Local energies for Rydberg atoms with blockade on a pentagonal prism

The bonds ⟨ij⟩ are 1–2, 1–5, 1–6, 2–3, 2–7, 3–4, 3–8, 4–5, 4–9, 5–10, 6–7, 6–10, 7–8, 8–9, 9–10. Each atom is 0 or 1 (excited, at energy δ), and bonded atoms are never both excited. Each allowed flip has amplitude −g. Enclose the lowest eigenvalue E₀ for
  (a) g = 1; δ = 1
  (b) g = 1; δ = 0
  (c) g = 1; δ = −3

Bounds are rounded outwards (lower ones down, upper ones up). Percentages come from the rounded numbers as printed.

(a) No off-diagonal element is positive, so by Perron–Frobenius some ground state is nonnegative and has every symmetry. Up to the site permutations (1 10 4 8 2 6 5 9 3 7) and (1 4)(2 3)(6 9)(7 8), the amplitudes (with their weights) are ψ₁ on 0000000000 (1), ψ₂ on 1000000000 (10), ψ₃ on 1010000000 (10), ψ₄ on 1000001000 (10), ψ₅ on 1000000100 (10), ψ₆ on 1010001000 (10), ψ₇ on 1010000010 (20), ψ₈ on 1010001010 (10). The weight w counts the configurations that share an amplitude. H is symmetric for the squared norm Σ wψ², and ⟨H⟩ = Σ wψ(Hψ)/Σ wψ². On the amplitudes, H acts as
  (Hψ)₁ = −10ψ₂
  (Hψ)₂ = −ψ₁ + ψ₂ − 2ψ₃ − 2ψ₄ − 2ψ₅
  (Hψ)₃ = −2ψ₂ + 2ψ₃ − ψ₆ − 2ψ₇
  (Hψ)₄ = −2ψ₂ + 2ψ₄ − 2ψ₆ − 2ψ₇
  (Hψ)₅ = −2ψ₂ + 2ψ₅ − 2ψ₇
  (Hψ)₆ = −ψ₃ − 2ψ₄ + 3ψ₆ − 2ψ₈
  (Hψ)₇ = −ψ₃ − ψ₄ − ψ₅ + 3ψ₇ − ψ₈
  (Hψ)₈ = −2ψ₆ − 2ψ₇ + 4ψ₈
The row sums are −10, −6, −3, −4, −2, −2, −1, 0, so E₀ ≥ −10 (Gershgorin).

For any positive ψ, the lowest level is a weighted average of the entry-by-entry ratios Hψ/ψ, as the overlap of ψ with that nonnegative ground state shows. So the least ratio is a lower bound (Barta), while ⟨H⟩ is an upper bound. ψ = (4, 2, 1, 2, 1, 1, 1, 1) gives Hψ = (−20, −10, −5, −4, −4, −4, −2, 0), with ratios −5, −5, −5, −2, −4, −4, −2, 0. The least gives E₀ ≥ −5, and ⟨H⟩ = (−80 − 200 − 50 − 80 − 40 − 40 − 40)/(16 + 40 + 10 + 40 + 10 + 10 + 20 + 10) = −265/78 ≤ −3.3974.

ψ = (19, 8, 4, 4, 4, 2, 2, 1) gives Hψ = (−80, −35, −14, −16, −12, −8, −7, −4), with ratios of about −4.21, −4.375, −3.5, −4, −3, −4, −3.5, −4. The least gives E₀ ≥ −35/8 = −4.375, and ⟨H⟩ = (−1520 − 2800 − 560 − 640 − 480 − 160 − 280 − 40)/(361 + 640 + 160 + 160 + 160 + 40 + 80 + 10) = −720/179 ≤ −4.0223.

Hence −4.375 ≤ E₀ ≤ −4.0223, a gap of 8.8% of the trial energy's depth below the best unsymmetrized configuration (at 0). Numerically (uncertified) E₀ ≈ −4.0593, so the lower bound has 90% of the slack.

(b) Now
  (Hψ)₁ = −10ψ₂
  (Hψ)₂ = −ψ₁ − 2ψ₃ − 2ψ₄ − 2ψ₅
  (Hψ)₃ = −2ψ₂ − ψ₆ − 2ψ₇
  (Hψ)₄ = −2ψ₂ − 2ψ₆ − 2ψ₇
  (Hψ)₅ = −2ψ₂ − 2ψ₇
  (Hψ)₆ = −ψ₃ − 2ψ₄ − 2ψ₈
  (Hψ)₇ = −ψ₃ − ψ₄ − ψ₅ − ψ₈
  (Hψ)₈ = −2ψ₆ − 2ψ₇
The row sums are −10, −7, −5, −6, −4, −5, −4, −4, so E₀ ≥ −10.

ψ = (5, 3, 2, 3, 2, 2, 2, 2) gives Hψ = (−30, −19, −12, −14, −10, −12, −9, −8), with ratios of about −6, −6.33, −6, −4.67, −5, −6, −4.5, −4. The least gives E₀ ≥ −19/3 ≥ −6.3334, and ⟨H⟩ = (−150 − 570 − 240 − 420 − 200 − 240 − 360 − 160)/(25 + 90 + 40 + 90 + 40 + 40 + 80 + 40) = −468/89 ≤ −5.2584.

ψ = (18, 10, 6, 7, 5, 5, 4, 4) gives Hψ = (−100, −54, −33, −38, −28, −28, −22, −18), with ratios of about −5.56, −5.4, −5.5, −5.43, −5.6, −5.6, −5.5, −4.5. The least gives E₀ ≥ −28/5 = −5.6, and ⟨H⟩ = (−1800 − 5400 − 1980 − 2660 − 1400 − 1400 − 1760 − 720)/(324 + 1000 + 360 + 490 + 250 + 250 + 320 + 160) = −8560/1577 ≤ −5.4280.

Hence −5.6 ≤ E₀ ≤ −5.4280, a gap of 3.2% of the trial energy's depth below the best unsymmetrized configuration (at 0). Numerically E₀ ≈ −5.4374, so the lower bound has 95% of the slack.

(c) Now
  (Hψ)₁ = −10ψ₂
  (Hψ)₂ = −ψ₁ − 3ψ₂ − 2ψ₃ − 2ψ₄ − 2ψ₅
  (Hψ)₃ = −2ψ₂ − 6ψ₃ − ψ₆ − 2ψ₇
  (Hψ)₄ = −2ψ₂ − 6ψ₄ − 2ψ₆ − 2ψ₇
  (Hψ)₅ = −2ψ₂ − 6ψ₅ − 2ψ₇
  (Hψ)₆ = −ψ₃ − 2ψ₄ − 9ψ₆ − 2ψ₈
  (Hψ)₇ = −ψ₃ − ψ₄ − ψ₅ − 9ψ₇ − ψ₈
  (Hψ)₈ = −2ψ₆ − 2ψ₇ − 12ψ₈
The row sums are −10, −10, −11, −12, −10, −14, −13, −16, so E₀ ≥ −16.

ψ = (1, 1, 2, 2, 1, 3, 2, 5) gives Hψ = (−10, −14, −21, −24, −12, −43, −28, −70), with ratios of about −10, −14, −10.5, −12, −12, −14.33, −14, −14. The least gives E₀ ≥ −43/3 ≥ −14.3334, and ⟨H⟩ = (−10 − 140 − 420 − 480 − 120 − 1290 − 1120 − 3500)/(1 + 10 + 40 + 40 + 10 + 90 + 80 + 250) = −7080/521 ≤ −13.5892.

ψ = (2, 2, 3, 4, 2, 8, 5, 14) gives Hψ = (−20, −26, −40, −54, −26, −111, −68, −194), with ratios of about −10, −13, −13.33, −13.5, −13, −13.875, −13.6, −13.86. The least gives E₀ ≥ −111/8 = −13.875, and ⟨H⟩ = (−40 − 520 − 1200 − 2160 − 520 − 8880 − 6800 − 27160)/(4 + 40 + 90 + 160 + 40 + 640 + 500 + 1960) ≤ −13.7682.

Hence −13.875 ≤ E₀ ≤ −13.7682, a gap of 6.0% of the trial energy's depth below the best unsymmetrized configuration (at −12). Numerically E₀ ≈ −13.7793, so the lower bound has 90% of the slack.